Bottom of the lowest band, from local energies, in a simple cubic lattice with space group P4̄3m

A particle in the infinite continuum has H = −∇² + V, where

V = −C₁ − 2 C₂ − 0.4 C₃
C₁ = cos x + cos y + cos z
C₂ = sin x sin y sin z
C₃ = cos 2x cos y + cos 2x cos z + cyclic

Lengths are in units of a/2π and energies of (2πħ/a)²/2m, for a cube of side a. Reciprocal vectors G = (h, j, l) have integer entries, and |G|² = h² + j² + l². Bound the least energy E₀, which is measured from V's mean. “+ cyclic” adds the two images, under x → y → z → x, of all the terms before it in its sum.

Bounds are rounded outwards (lower ones down, upper ones up). Percentages come from the printed numbers.

Term by term V ≥ −(1×3 + 2×1 + 0.4×6) = −7.4, and subdividing the cell proves V ≥ v = −5.41. To improve on E₀ ≥ −5.41, write H = (∇ + ∇S)†·(∇ + ∇S) + ε, with S real and periodic. Here ε = V + ∇²S − |∇S|² is the local energy of exp(−S). The first term is nonnegative and annihilates exp(−S), so min ε ≤ E₀ ≤ max ε (Barta).

Build S from C₁, C₂ and C₃. Each symmetrized wave C below has −∇²C = tC, so its coefficient in ∇Cᵢ·∇Cⱼ is that in CᵢCⱼ times (tᵢ + tⱼ − t)/2.

wave | t | size at most
C₁ | 1 | 3
C₂ | 3 | 1
C₃ | 5 | 6
C₄ = cos(x + y) + cos(x − y) + cyclic | 2 | 6
C₅ = cos 2x + cos 2y + cos 2z | 4 | 3
C₆ = cos 2x cos y cos z + cyclic | 6 | 3
C₇ = sin 2x sin y sin z + cyclic | 6 | 3
C₈ = cos(2x + 2y) + cos(2x − 2y) + cyclic | 8 | 6
C₉ = cos 3x cos y + cos 3x cos z + cyclic | 10 | 6
C₁₀ = cos 2x cos 2y cos 2z | 12 | 1
C₁₁ = cos 3x cos 2y cos z + cos 3x cos y cos 2z + cyclic | 14 | 6
C₁₂ = sin 3x sin 2y sin z + sin 3x sin y sin 2z + cyclic | 14 | 6
C₁₃ = cos 4x + cos 4y + cos 4z | 16 | 3
C₁₄ = cos 4x cos y cos z + cyclic | 18 | 3
C₁₅ = cos(3x + 3y) + cos(3x − 3y) + cyclic | 18 | 6
C₁₆ = cos 4x cos 2y + cos 4x cos 2z + cyclic | 20 | 6

C₁² = 3/2 + C₄ + (1/2) C₅, so |∇C₁|² = 3/2 − (1/2) C₅
C₁C₂ = (1/2) C₇, so ∇C₁·∇C₂ = −(1/2) C₇
C₁C₃ = (1/2) C₄ + C₅ + 2 C₆ + (1/2) C₈ + (1/2) C₉, so ∇C₁·∇C₃ = C₄ + C₅ − (1/2) C₈ − C₉
C₂² = 1/8 − (1/8) C₅ + (1/16) C₈ − (1/8) C₁₀, so |∇C₂|² = 3/8 − (1/8) C₅ − (1/16) C₈ + (3/8) C₁₀
C₂C₃ = −(1/2) C₇ + (1/4) C₁₂, so ∇C₂·∇C₃ = −(1/2) C₇ − (3/4) C₁₂
C₃² = 3/2 + (3/4) C₄ + (1/2) C₅ + 2 C₆ + (1/2) C₈ + (1/2) C₉ + 3 C₁₀ + C₁₁ + (1/2) C₁₃ + C₁₄ + (1/4) C₁₅ + (1/4) C₁₆, so |∇C₃|² = 15/2 + 3 C₄ + (3/2) C₅ + 4 C₆ + (1/2) C₈ − 3 C₁₀ − 2 C₁₁ − (3/2) C₁₃ − 4 C₁₄ − C₁₅ − (5/4) C₁₆

For S = s₁C₁ + s₂C₂ + s₃C₃, ε has mean −1.5 s₁² − 0.375 s₂² − 7.5 s₃², and its terms include C₁ times −1 − s₁, C₂ times −2 − 3 s₂ and C₃ times −0.4 − 5 s₃.

The coefficients −1, −2/3 and −0.08 would make ∇²S cancel V. Tuned for a term-by-term estimate, S = −0.66 C₂ − 0.08 C₃ gives
ε = −0.21135 − C₁ − 0.02 C₂ − 0.0192 C₄ + 0.04485 C₅ − 0.0256 C₆ + 0.0528 C₇ + 0.024025 C₈ − 0.14415 C₁₀ + 0.0128 C₁₁ + 0.0792 C₁₂ + 0.0096 C₁₃ + 0.0256 C₁₄ + 0.0064 C₁₅ + 0.008 C₁₆.
The waves add up to at most 4.538 in size, so E₀ ≥ −4.75.

Tuned for the true minimum, S = −0.63 C₁ − 0.25 C₂ − 0.059 C₃ gives
ε = −0.644895 − 0.37 C₁ − 1.25 C₂ − 0.105 C₃ − 0.084783 C₄ + 0.126701 C₅ − 0.013924 C₆ + 0.17225 C₇ + 0.03933575 C₈ + 0.07434 C₉ − 0.0129945 C₁₀ + 0.006962 C₁₁ + 0.022125 C₁₂ + 0.0052215 C₁₃ + 0.013924 C₁₄ + 0.003481 C₁₅ + 0.00435125 C₁₆.
At (π/2, π/2, π/2), ε ≈ −2.04, and subdivision proves −2.08 ≤ ε ≤ 1.8 everywhere.

Since min ε is concave in S, it can be maximized numerically, and then proved by subdivision. The listed waves join S in order of their terms' sizes in the last ε above. The shortfall is measured from the upper end of −1.6212 ≤ E₀ ≤ −1.6211, which Ritz's method and a Schur complement give in 729 fully symmetric functions (the ground state is positive, so it has that symmetry).

waves in S | rounded coefficients of C₁, C₂, C₃ | E₀ ≥ | relative shortfall | time
C₁, C₂ and C₃ | −0.63, −0.25, −0.059 | −2.074 | 28% | 0.1 s
+ C₄, C₇ | −0.62, −0.51, −0.007 | −1.691 | 4.3% | 0.5 s
+ C₅, C₈, C₉ | −0.75, −0.48, −0.024 | −1.660 | 2.4% | 0.8 s
+ C₆, C₁₀, C₁₁, C₁₂, C₁₃, C₁₄, C₁₅, C₁₆ | −0.79, −0.49, −0.023 | −1.643 | 1.4% | 1.0 s

Add one wave to C₁, C₂ and C₃ and optimize again, for six of the 13 others. C₄ with a rounded coefficient of −0.16 gives E₀ ≥ −1.798 (removing 61% of the shortfall), C₅ with 0.036 gives −2.029 (9.9%), C₇ with 0.061 gives −1.968 (23%) and C₉ with 0.014 gives −1.881 (43%). C₈ and C₁₂ each remove little or nothing.

Second-order perturbation theory gives −1²×(3/2)/1 − 2²×(1/8)/3 − 0.4²×(3/2)/5 ≈ −1.715, which is provably too low, by about 5.8% of |E₀|.